Combining N-representability conditions on a budget: 9 electrons in 7 orbitals of the radical N[S]

The radical H₂NS (SMILES N[S]). Its heavy atoms lie in the xy plane. Bond lengths in Å: N–S 1.64; N–H3 1.01. We keep 9 electrons in 7 localized ROHF/cc-pVDZ orbitals of the doublet, and freeze the other 16. Filled in the mean field: 1 = σ(N–S), 2 = σ(N–H3), 3 = s(S), 4 = pz(S). Half filled: 5 = π*(N–S). Empty: 6 = σ*(N–S), 7 = σ*(N–H3).

H = Σ h_pq E_pq + ½ Σ (pq|rs)(E_pq E_rs − δ_qr E_ps), where E_pq = a_p†a_q + b_p†b_q, and a and b annihilate up and down electrons. Our bounds are for this finite model, defined by these rounded integrals, with h_pq = h_qp, (pq|rs) = (qp|rs) = (rs|pq) and all others zero. Repulsion integrals under 12 were replaced by their mean field. All energies are in millihartree.
h11 = −4364, h22 = −3778, h33 = −3712, h44 = −3316, h55 = −3282, h66 = −3348, h77 = −2656, h12 = −216, h13 = −235, h14 = 26, h15 = 2, h16 = −85, h17 = −30, h23 = 6, h24 = 76, h25 = 16, h26 = −126, h27 = −428, h36 = 229, h47 = −5, h56 = 2, h57 = −2, h67 = −38
(11|11) = 723, (11|22) = 465, (11|33) = 360, (11|44) = 385, (11|55) = 396, (11|66) = 571, (11|77) = 438, (22|22) = 777, (22|33) = 225, (22|44) = 250, (22|55) = 298, (22|66) = 404, (22|77) = 679, (33|33) = 552, (33|44) = 470, (33|55) = 442, (33|66) = 413, (33|77) = 215, (44|44) = 472, (44|55) = 395, (44|66) = 398, (44|77) = 238, (55|55) = 426, (55|66) = 403, (55|77) = 279, (66|66) = 522, (66|77) = 380, (77|77) = 662
(12|12) = 21, (13|13) = 16, (14|14) = 18, (15|15) = 12, (16|16) = 134, (17|17) = 21, (25|25) = 12, (26|26) = 19, (27|27) = 164, (34|34) = 98, (35|35) = 89, (36|36) = 56, (45|45) = 22, (46|46) = 24, (56|56) = 23, (67|67) = 17
(11|12) = 22, (11|13) = 33, (11|16) = 103, (11|17) = −14, (11|24) = −14, (11|26) = 25, (11|27) = 116, (11|36) = −81, (11|67) = −14, (22|12) = 29, (22|14) = −13, (22|16) = 125, (22|17) = 30, (22|25) = −19, (22|27) = 60, (22|36) = −47, (22|47) = −21, (33|16) = −77, (33|26) = 21, (33|27) = 25, (33|36) = 31, (33|47) = 17, (44|13) = 15, (44|16) = −59, (44|26) = 19, (44|27) = 27, (44|36) = −17, (44|47) = 14, (55|16) = −25, (55|26) = 13, (55|27) = 47, (55|36) = −14, (66|12) = 13, (66|13) = 16, (66|16) = 49, (66|26) = 18, (66|27) = 97, (66|36) = −41, (66|67) = −13, (77|12) = 16, (77|16) = 117, (77|17) = 22, (77|25) = −16, (77|26) = −13, (77|27) = 14, (77|36) = −43, (77|47) = −23
(12|16) = 15, (12|17) = 16, (12|26) = 14, (12|27) = 16, (12|67) = 13, (13|16) = −13, (13|36) = −26, (14|34) = 17, (14|46) = −18, (16|27) = 55, (16|36) = −12, (17|67) = 16, (26|67) = 14, (27|36) = −13, (27|67) = −14, (34|46) = −21, (35|56) = −14

What is the best lower bound on the energy E of the lowest doublet that we can find, if the conditions that we add to P, Q and G may cost 3000 in all? The variational 2-RDM (two-electron reduced density matrix) lower bound, or bootstrap, is a semidefinite program. Its unknowns are the one- and two-body moments (expectation values), and it minimizes ⟨H⟩ under conditions that the true state meets. The moments that it finds, the minimizer, need not be those of any state. They can be taken real, and averaged over spin rotations. For an open shell, averaging over rotations makes the program smaller but the bound weaker. We start with the sum rules ⟨N⟩ = 9, ⟨E_pq N⟩ = 9⟨E_pq⟩ and ⟨S²⟩ = ¾, and with ⟨O†O⟩ ≥ 0 for every O that removes two electrons (the P condition), adds two (Q) or moves one (G).

For orbital 1, say, n1 = E11, m1 = 2 − n1, q1 = n1 − 1, S1 is its spin, and z1, s1 and d1 project on zero, single and double occupation. A configuration lists the number of electrons in each orbital. The upper bound comes from a truncated configuration-interaction (CI) trial state, here multireference CISD (up to two electrons moved from 2222100 or 2022102), at −19890.177. Its main configurations, with their weights rounded down, are 2222100 98.1%, 2022102 0.69%, 0222120 0.59%, 1122111 0.21%, 2202120 0.09%, 1212120 0.07%. We build several such states with the help of full CI, which is affordable here, and pick one with a small error. Full CI also guides the search, by showing how much is left to gain. Numbers are computed in floating point unless they are called proved. Proved bounds are rounded outwards. Unproved energies and gains can be off by 1 in their last digit, as we round them so that they add up. Working uses the printed numbers, an expectation value given without working uses the unrounded moments, and a 0 may be a small number rounded.

P, Q and G give −19892.491, which leaves a gap of 2.314. We show a few of the moments, rounded, in units of 10⁻⁴. We mostly pick ones that differ a lot from the trial state's, or that a test below depends on.
moment | meaning | trial state | minimizer
d7 | σ*(N–H3) doubly occupied | 72 | 78
z1 | σ(N–S) empty | 60 | 70
z2 | σ(N–H3) empty | 71 | 77
S1·S5 | spin correlation of σ(N–S) and π*(N–S) | 0 | 31
S2·S5 | spin correlation of σ(N–H3) and π*(N–S) | 0 | 37
S5·S7 | spin correlation of π*(N–S) and σ*(N–H3) | 0 | −77
E61² | a pair from σ(N–S) to σ*(N–S) | −1535 | −1600
Against the trial state, the minimizer changes the terms of H that move no electrons by +3.40. Among the others, it saves most on moving a pair from σ(N–S) to σ*(N–S) (−0.87), then an electron from s(S) to σ*(N–S) (−0.84), then a pair from s(S) to σ*(N–S) (−0.63).

Erdahl's T1 condition is ⟨O†O + OO†⟩ ≥ 0 for any sum O of products of three annihilators. The three-body terms cancel. T2 is like T1, but for products of a creator followed by two annihilators. The negative eigenvalues of the whole T1 matrix, over spin orbitals, add up to −603 in those units, with most weight on products of the orbitals 257 (22%), 156 (15%), 127 (11%) and 126 (6%). Those of T2 add up to −2926, led by 7†57 (6%), 5†27 (5%), 6†56 (4%) and 5†16 (3%).

To find the numbered tests, we scan thousands of simple inequalities at the minimizer, and pick a few that it breaks, favouring short ones with a large estimated gain.

(1) The spin of π*(N–S) can couple to σ(N–H3) only while that holds one electron, and S2·S5 is −¾ in a singlet and ¼ in a triplet. So S2·S5 ≤ ¼ s2.
⟨¼ s2 − S2·S5⟩ = ¼(28) − 37 = −30, which is impossible. The trial state gives 6.5. Mixing in 30/36.5 ≈ 82% of the trial state would repair it, so alone it can close at most that much of the gap.

(2) The spin of σ*(N–H3) can't pair fully with σ(N–H3) and π*(N–S) at once. They have spin j ≤ 1, and its product with a spin ½ is at least −(j + 1)/2. So S7·(S2 + S5) ≥ −s7.
⟨s7 + S2·S7 + S5·S7⟩ = 24 + (−18) + (−77) = −71, which is impossible. The trial state gives 6.

(3) The spin of π*(N–S) can couple to σ(N–S) only while that holds one electron. So S1·S5 ≤ ¼ s1.
⟨¼ s1 − S1·S5⟩ = ¼(33) − 31 = −22.75, which is impossible. The trial state gives 7.8.

(4) An odd number of electrons in σ(N–H3), π*(N–S) and σ*(N–H3) leaves a net spin. With Y = m2 − q5 − n7 and T = S2 − S5 − S7, Y + 2Tz is odd, so its square is at least 1, and averaging over rotations gives 3Y² + 4T² ≥ 3.
⟨Y²⟩ = ⟨1 + m2 + n7 + 2 z2 − s5 + 2 d7 − 2 m2q5 − 2 m2n7 + 2 q5n7⟩ = 10000 + 182 + 180 + 2(77) − 9953 + 2(78) − 2(31) − 2(330) + 2(29) = 55
⟨T²⟩ = ⟨¾ s2 + ¾ s5 + ¾ s7 − 2 S2·S5 − 2 S2·S7 + 2 S5·S7⟩ = ¾(28) + ¾(9953) + ¾(24) − 2(37) − 2(−18) + 2(−77) ≈ 7312
⟨3Y² + 4T² − 3⟩ = 3(55) + 4(7312) − 30000 = −587, which is impossible. The trial state gives 310.

T2′ extends T2 by letting each of its two squares add its own single annihilators, on any of the same orbitals, to O. Braces limit O to some orbitals. Three sets in braces give the orbitals for each of O's three factors. Doublet or quartet limits O to that spin. We can ask that a few orbitals have a positive reduced density matrix, with only the electron numbers and spins that the other orbitals can complete. Its higher moments are new unknowns, shared with any other condition on those orbitals.
A condition's cost is its number of Lagrange multipliers: one for an equation or inequality, and r(r + 1)/2 for each spin block with r rows, which makes 3724 for P, Q and G. Its least eigenvalue is that of its matrix at the current minimizer, in the moments' units, with a row for each distinct product of operators. Its gain is the rise in the bound when we add it and solve again. A density matrix has a row for each allowed state. Higher moments are chosen to make the least eigenvalue as large as possible, even where kept conditions share them.
These are the candidates, each tried on its own. Some come from the tests. The others are of types drawn at random, with any orbitals picked from many choices for a large estimated gain, at this minimizer or at the one with another candidate added.
condition | cost | least eigenvalue | gain
(a) (2) alone | 1 | – | 0.120
(b) (1) alone | 1 | – | 0.056
(c) doublet T1 on {5}{1,6}{3,6} | 28 | −44 | 0.228
(d) quartet T2 on {1,3,5,6} | 300 | −10 | 0.300
(e) T1 on {1,7}{2,6,7}{1,2,5,7} | 423 | −44 | 0.538
(f) T2 on {5,6,7}†{1,7}{2,6,7} | 681 | −42 | 0.320
(g) density matrix of {1,3,5,6} | 847 | −1.6 | 0.924
(h) T2′ on {1,2,6}†{1,5}{2,3,5,6} | 1771 | −53 | 0.453

Do the gains add? We try some pairs.
conditions | cost | sum of their gains | gain together
(a) and (c) | 29 | 0.348 | 0.229
(a) and (d) | 301 | 0.420 | 0.522
(a) and (g) | 848 | 1.044 | 0.976
(a) and (h) | 1772 | 0.573 | 0.453
(b) and (c) | 29 | 0.284 | 0.281
(b) and (e) | 424 | 0.594 | 0.538
(b) and (g) | 848 | 0.980 | 0.985
(c) and (e) | 451 | 0.766 | 0.764
(d) and (f) | 981 | 0.620 | 0.737
(d) and (h) | 2071 | 0.753 | 0.640
(f) and (g) | 1528 | 1.244 | 1.196
(g) and (h) | 2618 | 1.377 | 0.994
Of these pairs, (g) and (h) overlap most, by 0.383. (d) and (f) help each other most, by 0.117.

These are all the combinations that fit the budget and leave no room for another candidate.
conditions | cost | sum of their gains | gain together
(a), (b), (c), (d), (e), (f) and (g) | 2281 | 2.486 | 1.495
(a), (b), (c), (d), (e) and (h) | 2524 | 1.695 | 1.098
(a), (b), (c), (d), (f) and (h) | 2782 | 1.477 | 0.799
(a), (b), (c), (d), (g) and (h) | 2948 | 2.081 | 0.996
(a), (b), (c), (e), (f) and (h) | 2905 | 1.715 | 0.911
We keep (a), (b), (c), (d), (e), (f) and (g). Adding up the separate gains would have made the same choice.

The gap is now 0.819. What is still wrong with the minimizer? The unit is now 10⁻⁵.
moment | meaning | trial state | minimizer
q5 | excess electrons in π*(N–S) | 8 | 328
s5 | π*(N–S) singly occupied | 99986 | 99653
m1m4 | holes in σ(N–S) times holes in pz(S) | 0 | 320
S4·S6 | spin correlation of pz(S) and σ*(N–S) | 0 | 25
E64² | a pair from pz(S) to σ*(N–S) | −4153 | −5742
Against the trial state, the minimizer changes the terms of H that move no electrons by +1.90. Among the others, it saves most on moving a pair from pz(S) to σ*(N–S) (−0.38), then two electrons from σ(N–S) and σ(N–H3) to σ*(N–S) and σ*(N–H3) (−0.34), then a pair from σ(N–H3) to σ*(N–H3) (−0.28).

The negative eigenvalues of T1 add up to −1358, led by 267 (15%), 167 (9%), 166 (8%) and 127 (7%). Those of T2 add up to −9755, led by 4†16 (3%), 6†67 (3%), 1†47 (3%) and 4†12 (3%).

(5) While pz(S) holds one electron, the other orbitals have spin 0 or 1, to make ½ in all. Then S4·S = ½(S² + S4² − (S − S4)²) is ¾ or −¼. So S4·S ≤ ¾ s4.
⟨S4·S⟩ = ⟨¾ s4 + S1·S4 + S2·S4 + S3·S4 + S4·S5 + S4·S6 + S4·S7⟩ = ¾(218) + 3 + (−4) + 6 + 3 + 25 + 1 = 197.5
⟨¾ s4 − S4·S⟩ = ¾(218) − 197.5 = −34, which is impossible. The trial state gives 1.7.

(6) This tests the amplitude for moving a pair from pz(S) to σ*(N–S) with the T2 operators u = E46a1, v = E41a6 and w = E64a1, writing (u,v) for ⟨u†v + vu†⟩.
(u,u) = ⟨m1 − ½ m1m4 − ½ m1n6 + ½ m4n6 − 2 S4·S6⟩ = 1599 − ½(320) − ½(2961) + ½(523) − 2(25) = 170
(v,v) = ⟨m1 − ½ m1m4 − ½ m1n6 + ½ m4n6 − 2 S1·S4⟩ = 1599 − ½(320) − ½(2961) + ½(523) − 2(3) = 214
(w,w) = ⟨2 − m1 − m4 − n6 + ½ m1m4 + ½ m1n6 + ½ m4n6 − 2 S4·S6⟩ = 200000 − 1599 − 403 − 2069 + ½(320) + ½(2961) + ½(523) − 2(25) = 197781
(u,v) = ⟨−½ m1 + ¼ m1m4 + ¼ m1n6 − ¼ m4n6 + S1·S4 − S1·S6 + S4·S6⟩ = −½(1599) + ¼(320) + ¼(2961) − ¼(523) + 3 − (−139) + 25 = 57
(u,w) = ⟨E64²⟩ = −5742
(v,w) = ⟨−½ E64²⟩ = −½(−5742) = 2871
For O = 20u − 10v + w, (O,O) = 400(170) + 100(214) + 197781 − 400(57) + 40(−5742) − 20(2871) = −22719, which is impossible. The trial state gives 82049.

Leaving out each addition in turn would lose 0.000, 0.000, 0.000, 0.000, 0.299, 0.000 and 0.426. So T2 on {5,6,7}†{1,7}{2,6,7}, for one, could now be dropped. For comparison, P, Q and G would leave 0.908 with all of T1 at a cost of 6958, or 0.091 with all of T2′ at a cost of 74781.

For the member of the multiplet with Sz = S, which S₊ annihilates, instead of the average over rotations, P, Q and G alone would cost 10675 and leave an energy gap of 1.066.

For the conditions that we kept, the Lagrange multipliers write H as a constant plus terms with nonnegative expectation values (a sum-of-squares certificate, too long to print). Rounding them and the trial state, checking in exact arithmetic and rounding the result outwards proves −19890.996 ≤ E ≤ −19890.176.
Evaluating the certificate in the trial state shows where the remaining gap is, rounded so as to add up: 0.077 in P, 0.170 in Q, 0.344 in G, 0.003 in (2), 0.151 in T1 on {1,7}{2,6,7}{1,2,5,7}, 0.006 in T2 on {5,6,7}†{1,7}{2,6,7} and 0.068 in the density matrix of {1,3,5,6}. The other conditions have under 0.001 each. Full CI gives −19890.231, so 0.054 of the gap is the trial state's own error.